Ground-state bootstrap of a loop of three Josephson junctions

Superconducting islands 1 and 2 and the ground, 0, are joined by the junctions 1–0, 1–2 (flux phase π) and 2–0. A junction of the default area, 1, has capacitance C and Josephson energy 2, in units of e²/2C. H = 4nᵀc⁻¹n + V, where c is the capacitance matrix in units of C, nⱼ = −i ∂/∂φⱼ counts Cooper pairs, with no cut-off, and
  V = −2 cos φ₁ − 2 cos φ₂ + 2 cos(φ₁ − φ₂).
Bound the ground energy E₀ on both sides.

Bounds, including derived ones, are rounded outwards (lower ones down, upper ones up). Gaps and growth factors come from the printed numbers.

Here c = [2, −1; −1, 2], so the charging energy is (8n₁² + 8n₁n₂ + 8n₂²)/3. The ground state is invariant under (φ₁, φ₂) → (−φ₁, −φ₂) and (φ₁, φ₂) → (φ₂, φ₁). For an angle θ, write i[H, θ] = 2κm with [θ, m] = i, and V′ = i[m, V]. The stationarity of m sin tθ is the recursion 2κt⟨m cos tθ m⟩ = ⟨V′ sin tθ⟩ − ½κt³⟨cos tθ⟩. For instance, at t = 1:
  θ = φ₁: κ = 8/3, m = n₁ + 0.5n₂, V′ = 2 sin φ₁ + sin φ₂ − sin(φ₁ − φ₂)
    ⟨m cos θ m⟩ = (6 − 8⟨cos φ₁⟩ − 3⟨cos φ₂⟩ − 6⟨cos 2φ₁⟩ − 3⟨cos(φ₁ + φ₂)⟩ + 3⟨cos(φ₁ − φ₂)⟩ + 3⟨cos(2φ₁ − φ₂)⟩)/32
  θ = φ₁ − φ₂: κ = 8/3, m = 0.5n₁ − 0.5n₂, V′ = sin φ₁ − sin φ₂ − 2 sin(φ₁ − φ₂)
    ⟨m cos θ m⟩ = (−6 + 3⟨cos φ₁⟩ + 3⟨cos φ₂⟩ − 8⟨cos(φ₁ − φ₂)⟩ − 3⟨cos(2φ₁ − φ₂)⟩ − 3⟨cos(φ₁ − 2φ₂)⟩ + 6⟨cos(2φ₁ − 2φ₂)⟩)/32

For a real periodic F, H is the local energy ε = (H exp F)/exp F plus a positive form in the operators ∂ⱼ − ∂ⱼF. Take
  F = 0.41 cos φ₁ + 0.41 cos φ₂ − 0.41 cos(φ₁ − φ₂)
  ∂₁F = −0.41 sin φ₁ + 0.41 sin(φ₁ − φ₂)
  ∂₂F = −0.41 sin φ₂ − 0.41 sin(φ₁ − φ₂)
  ε = (−5043 − 5119 cos φ₁ − 5119 cos φ₂ + 1681 cos 2φ₁ + 1681 cos(φ₁ + φ₂) + 5119 cos(φ₁ − φ₂) + 1681 cos 2φ₂ − 1681 cos(2φ₁ − φ₂) − 1681 cos(φ₁ − 2φ₂) + 1681 cos(2φ₁ − 2φ₂))/7500
A sum of squares proves ε ≥ −1.37, so E₀ ≥ −1.37.

At level L, an operator O combines products of up to L of V's exponentials, and of up to L − 1 with one nⱼ. Every state has ⟨O†O⟩ ≥ 0, and the ground state is stationary and has ⟨O†[H, O]⟩ ≥ 0 too. The least and greatest ⟨H⟩ that they allow bound E₀, by exactly checked semidefinite duals. The gap is from the lower bound to the best trial energy, relative to the energy gained from V, −E₀ ≈ 1.13.

L | operators | lower, from ⟨O†O⟩ alone | lower | upper | gap | seconds
1 | 9 | −1.501 | −1.253 | none | 0.11 | 0.09
2 | 33 | −1.138 | −1.1287 | −0.089 | 0.0011 | 0.2
3 | 75 | −1.12806 | −1.1274867 | −0.294 | 1.5×10⁻⁶ | 1

Trial states give E₀ ≤ −0.819 (a product state) and E₀ ≤ −1.1274850 (all |nⱼ| ≤ 15). The bootstrap's upper bound can't pass about −0.58, the ground energy with n shifted by (1/3, 1/3), whose commutators are the same. With constraints left out at level 2:

restriction | lower | distance from the best trial energy grows by
no exponential multiplies an nⱼ | −1.147 | ×16
only multiples of one term's angle | −1.1296 | ×1.7
⟨O†[H, O]⟩ ≥ 0 only at level 1, stationarity kept | −1.1373 | ×8.1
no product of two exponentials | −1.146 | ×15
no new operator uses φ₁ − φ₂ | −1.147 | ×16

The constraints bound other means too. The last two columns are uncertified.

mean of | certified at level 2, with ⟨H⟩ ≤ the trial energy | an optimum of ⟨O†O⟩ ≥ 0 at level 1 | product state
cos φ₁ | [0.269, 0.284] | 0.34 | 0.39
cos(φ₁ − φ₂) | [−0.291, −0.264] | −0.34 | 0.15
n₁² | [0.1300, 0.1373] | 0.13 | 0.083
n₁n₂ | [−0.073, −0.061] | −0.066 | 0 within 10⁻⁴

O = −sin φ₁ + sin φ₂ − sin(φ₁ − φ₂) has zero mean, ⟨O[H, O]⟩ ≤ 4.769 and ⟨O²⟩ ≥ 2.619, so E₁ − E₀ ≤ 1.821 (diagonalization gives 1.694). With a flux phase of 0 on junction 1–2 instead, level 2 and a trial state put E₀ in [−2.3983, −2.3907], lower by at least 1.26. With a flux phase of π/2 on junction 1–2 instead, level 2 and a trial state put E₀ in [−1.9112, −1.9068], lower by at least 0.779. Second-order perturbation theory gives −2.25, which is provably too low. The harmonic approximation min V + ½Σω, with min V ≈ −3 and ω ≈ 2.83, 2.83, gives −0.17, which is provably too high.